An electron and a repulsive charge in a disc with a magnetic field: local-energy bounds

In effective atomic units, H = ½(−i∇ + A)² + 1/r acts in the 2D continuum region r < 2, with ψ = 0 at r = 2. The vector potential A_φ = ½r describes a uniform field B = 1. States go as e^(imφ). Bound E, the lowest level with m = 1, from both sides. Levels are counted within that sector.

Bounds, including intermediate ones, are rounded outwards (lower ones down, upper ones up). Gaps and shortfalls come from the printed numbers.

Here ½(m/r + A_φ)² = 0.5/r² + 0.5 + 0.125r². Since 1/r + 0.5 + 0.125r² ≥ 1.44, and the lowest level without it is at least 1.835, E ≥ 3.275.

Put r = 2x and write the radial function as r f(x). On 0 < x < 1,
  Hf = [−x f″ − 3f′ + (4 + 4x + 4x³)f]/(8x).
The boundary condition is f(1) = 0. If f > 0 inside, E lies between the extremes of the local energy e = Hf/f (Barta). For e to stay finite, f needs f′(0) = (4/3)f(0) (the cusp) and f″(1) = −3f′(1).

For f = a₀ + a₁x + a₂x² + a₃x³ that means 4a₀ − 3a₁ = 0, a₀ + a₁ + a₂ + a₃ = 0 and 3a₁ + 8a₂ + 15a₃ = 0, so f = 21 + 28x − 93x² + 44x³ = (1 − x)(21 + 49x − 44x²). Then e = (235 + 5x − 23x² + 49x³ − 44x⁴)/(42 + 98x − 88x²), which is least near x = 0.57 and greatest at x = 0, so 3.38 ≤ E ≤ 235/42.

Degree 5 allows:
  f = (1 − x)(3 + 7x − x² − 9x³ + 4x⁴) = 3 + 4x − 8x² − 8x³ + 13x⁴ − 4x⁵,
  f′ = 4 − 16x − 24x² + 52x³ − 20x⁴,
  f″ = −16 − 48x + 156x² − 80x³,
  8x·Hf = 92x + 104x² − 364x³ + 176x⁴ + 4x⁵ − 48x⁶ + 52x⁷ − 16x⁸,
  e = (23 + 49x − 42x² + 2x³ + 3x⁴ − 9x⁵ + 4x⁶)/(6 + 14x − 2x² − 18x³ + 8x⁴).
Expand both polynomials in x^j(1 − x)^(6 − j):
j | numerator | denominator | ratio
0 | 23 | 6 | 3.833
1 | 187 | 50 | 3.740
2 | 548 | 158 | 3.468
3 | 784 | 234 | 3.350
4 | 592 | 172 | 3.442
5 | 218 | 60 | 3.633
6 | 30 | 8 | 3.750
The denominators are positive, so f has no other zero and e is a weighted mean of the ratios. Rows 3 and 0, rounded outwards, prove 3.350 ≤ E ≤ 3.834. Subdivision sharpens that to 3.461 ≤ E ≤ 3.834, with e least near x = 0.52.

Degree 7 does better:
  f = (1 − x)(9 + 21x − 24x³ − 11x⁴ + 25x⁵ − 8x⁶) = 9 + 12x − 21x² − 24x³ + 13x⁴ + 36x⁵ − 33x⁶ + 8x⁷,
  f′ = 12 − 42x − 72x² + 52x³ + 180x⁴ − 198x⁵ + 56x⁶,
  f″ = −42 − 144x + 156x² + 720x³ − 990x⁴ + 336x⁵,
  8x·Hf = 252x + 324x² − 456x³ − 1256x⁴ + 1696x⁵ − 588x⁶ − 48x⁷ + 176x⁸ − 132x⁹ + 32x¹⁰,
  e = (63 + 144x + 30x² − 284x³ + 140x⁴ − 7x⁵ − 19x⁶ + 25x⁷ − 8x⁸)/(18 + 42x − 48x³ − 22x⁴ + 50x⁵ − 16x⁶).
Expand both polynomials in x^j(1 − x)^(8 − j):
j | numerator | denominator | ratio
0 | 63 | 18 | 3.5000
1 | 648 | 186 | 3.4839
2 | 2802 | 798 | 3.5113
3 | 6448 | 1842 | 3.5005
4 | 8620 | 2468 | 3.4927
5 | 6881 | 1960 | 3.5107
6 | 3198 | 908 | 3.5220
7 | 798 | 228 | 3.5000
8 | 84 | 24 | 3.5000
Rows 1 and 6, rounded outwards, prove 3.4838 ≤ E ≤ 3.5221. Subdivision sharpens that to 3.4953 ≤ E ≤ 3.5090, with e least near x = 0.07.

The next level in the sector is Δ ≈ 4.60 higher. Polynomials fitted to flatten e about a numerical solution's energy, checked exactly, give:
degree | lower | upper | gap/Δ | seconds
5 | 3.44 | 3.57 | 0.028 | 0.007
7 | 3.5039 | 3.5065 | 5.7e-4 | 0.01
9 | 3.50506 | 3.50518 | 2.6e-5 | 0.02
11 | 3.5051159 | 3.5051191 | 7.0e-7 | 0.02

At E ≈ 3.505 the eigenfunction's series begins 1 + 1.33x − 2.34x² − 2.76x³ + 2.05x⁴ + 2.28x⁵, and f/9 begins 1 + 1.33x − 2.33x² − 2.67x³ + 1.44x⁴ + 4x⁵. The printed f of degree 7 has ⟨r⟩ ≈ 1.147, against 1.147 for the eigenfunction (both uncertified). Its bounds are 0.0030 Δ apart, while its mean energy is only 3.5e-7 Δ above E (from unrounded values). The comparison bound falls short of the best upper bound by 0.050 Δ (potential's minimum).

Local-energy bounds on the lowest level at five values of m:
m | lower | upper
1 | 3.5051 | 3.5052
0 | 2.2774 | 2.2775
−1 | 2.5051 | 2.5052
−2 | 3.3575 | 3.3576
−3 | 4.6025 | 4.6026
So E lies above the lowest levels of m = 0, −1 and −2, and below every level of m = −3.